Young-diagram inequalities for an SU(3) strip with three sites and one hexagon per cell

For each n ∈ ℤ, the sites aₙ, bₙ and cₙ have three states (colours), P swaps two sites, and

H = Σₙ [P(aₙ, bₙ) + 4 [P(aₙ, cₙ) + P(cₙ, aₙ₊₂) + P(bₙ, bₙ₊₁)]].

Bound the ground-state energy per cell, e, in exact rationals.

Bounds are rounded outwards (lower ones down, upper ones up), but values after ≈ are rounded to the nearest. The gap and percentages come from the printed bounds.

Averaged over n, let x = ⟨P(aₙ, bₙ)⟩, y = ⟨P(aₙ, cₙ) + P(cₙ, aₙ₊₂)⟩/2 and z = ⟨P(bₙ, bₙ₊₁)⟩, so that e = x + 8y + 4z. A block here is two groups of sites, with one coupling inside each and one between them. The sum P(A) of all swaps in a group equals Σ(column − row) over the boxes of its Young diagram, which has at most three rows and is written by row lengths. The swaps across are P(A; B) = P(A ∪ B) − P(A) − P(B), and α⊗β → γ gives the diagrams of A, B and A ∪ B. A block's lowest level, averaged over its images under the lattice's symmetries, is a linear inequality on the means, and a linear program combines these.

Single bonds give x ≥ −1, y ≥ −1 and z ≥ −1, so e ≥ −1 − 8 − 4 = −13. Such blocks of three gain nothing in x, y and z alone.

Blocks of four sites:
- P(b₁, a₂, b₃; b₂) is least for [21]⊗[1] → [211], at −2 − 0 = −2, so x + 2z ≥ −2 (the last optimum had −3).
Then e = (x + 2z) + 8y + 2z ≥ −2 − 8 − 2 = −12. An optimal point is x = 0, y = −1, z = −1. Such blocks of five or six gain nothing in x, y and z alone.

Bring in the uncoupled p = ⟨P(aₙ, aₙ₊₂)⟩, which must cancel in the end:
- P(a₁, c₁, c₃; a₃) is least for [21]⊗[1] → [211], at −2 − 0 = −2, so 2y + p ≥ −2.
- 2P(a₁, a₃; c₁) − P(a₁, a₃) is least for [11]⊗[1] → [111], at 2(−3 + 1) − (−1) = −3, tied with [2]⊗[1] → [21], so 4y − p ≥ −3.
Then e = (x + 2z) + (4/3)(2y + p) + (4/3)(4y − p) + 2z ≥ −2 − 8/3 − 4 − 2 = −32/3 ≈ −10.6667. An optimal point is x = 0, y = −5/6, z = −1, p = −1/3.

Bring in the uncoupled q = ⟨P(cₙ, cₙ₊₂)⟩, which must cancel in the end:
- P(a₁, c₃; c₁, a₃) is least for [11]⊗[2] → [211], at −2 + 1 − 1 = −2, tied with [2]⊗[11] → [211] and [2]⊗[2] → [22], so 2y + p + q ≥ −2.
- 2P(c₁, c₃; a₃) − P(c₁, c₃) is least for [11]⊗[1] → [111], at 2(−3 + 1) − (−1) = −3, tied with [2]⊗[1] → [21], so 4y − q ≥ −3.
Then e = (x + 2z) + (4/5)(4y − p) + (4/5)(2y + p + q) + (4/5)(4y − q) + 2z ≥ −2 − 12/5 − 8/5 − 12/5 − 2 = −52/5 = −10.4. An optimal point is x = 0, y = −4/5, z = −1, p = −1/5, q = −1/5.

All two-group blocks of up to six among nine consecutive sites (ordered a₁, b₁, c₁, a₂, …), with 18 unknowns, stay at −52/5. The uncoupled p and q were picked with hindsight, by trying subsets of the means in this program's certificate.

From above, take products of antisymmetrized blocks. A swap is −1 inside one, and between blocks its mean is the chance of equal colours. Periods of 1, 2, 3 and 4 cells were searched.
- Single sites, repeated every two cells: give colour 1 to a₁, a₂, colour 2 to b₁, c₁, c₂ and colour 3 to b₂. Then x = 0, y = 0 and z = 0, so e ≤ 0.
- Pairs, repeated every four cells: antisymmetrize a₁c₁ in colours {1, 2}, b₁b₂ in colours {1, 3}, a₂c₂ in colours {1, 2}, a₃c₃ in colours {1, 3}, b₃b₄ in colours {1, 2} and a₄c₄ in colours {1, 3}. Then x = 1/4, y = (−4×1 + 4×1/4)/8 = −3/8 and z = (−2×1 + 2×1/4)/4 = −3/8, so e ≤ −17/4 = −4.25.
- Up to three sites, repeated every three cells: antisymmetrize b₁b₂b₃ in a singlet, c₁a₃c₃ in a singlet and a₂c₂a₄ in a singlet. Then x = 1/3, y = (2×1/3 − 4×1)/6 = −5/9 and z = (−2×1 + 1/3)/3 = −5/9, so e ≤ −19/3 ≈ −6.3333.

Numerically, weighted clusters of 9 sites certify e ≥ −10.196 (0.5 s for the best cluster tried), and a matrix-product state of bond dimension 32 certifies e ≤ −7.494 (11 s). The gap between the rational bounds −52/5 and −19/3 is 4.07, about 34% of the best upper bound's depth below the infinite-temperature energy of 13/3.

The matrix-product state has x = 0.172, y = −0.630, z = −0.656, p = 0.148 and q = 0.142 (uncertified).

With coupling J on the y and z bonds, e = x + 2Jy + Jz. Keep to coupled pairs. Other blocks then matter too:
- P(c₁, b₃, c₃; a₃) is least for [21]⊗[1] → [211], at −2 − 0 = −2, so x + 2y ≥ −2.

J | optimal x, y, z | e ≥
0 to 2/3 | −1, −1/2, −1/2 | −1 − (3/2)J
2/3 to 8 | 0, −1, −1 | −3J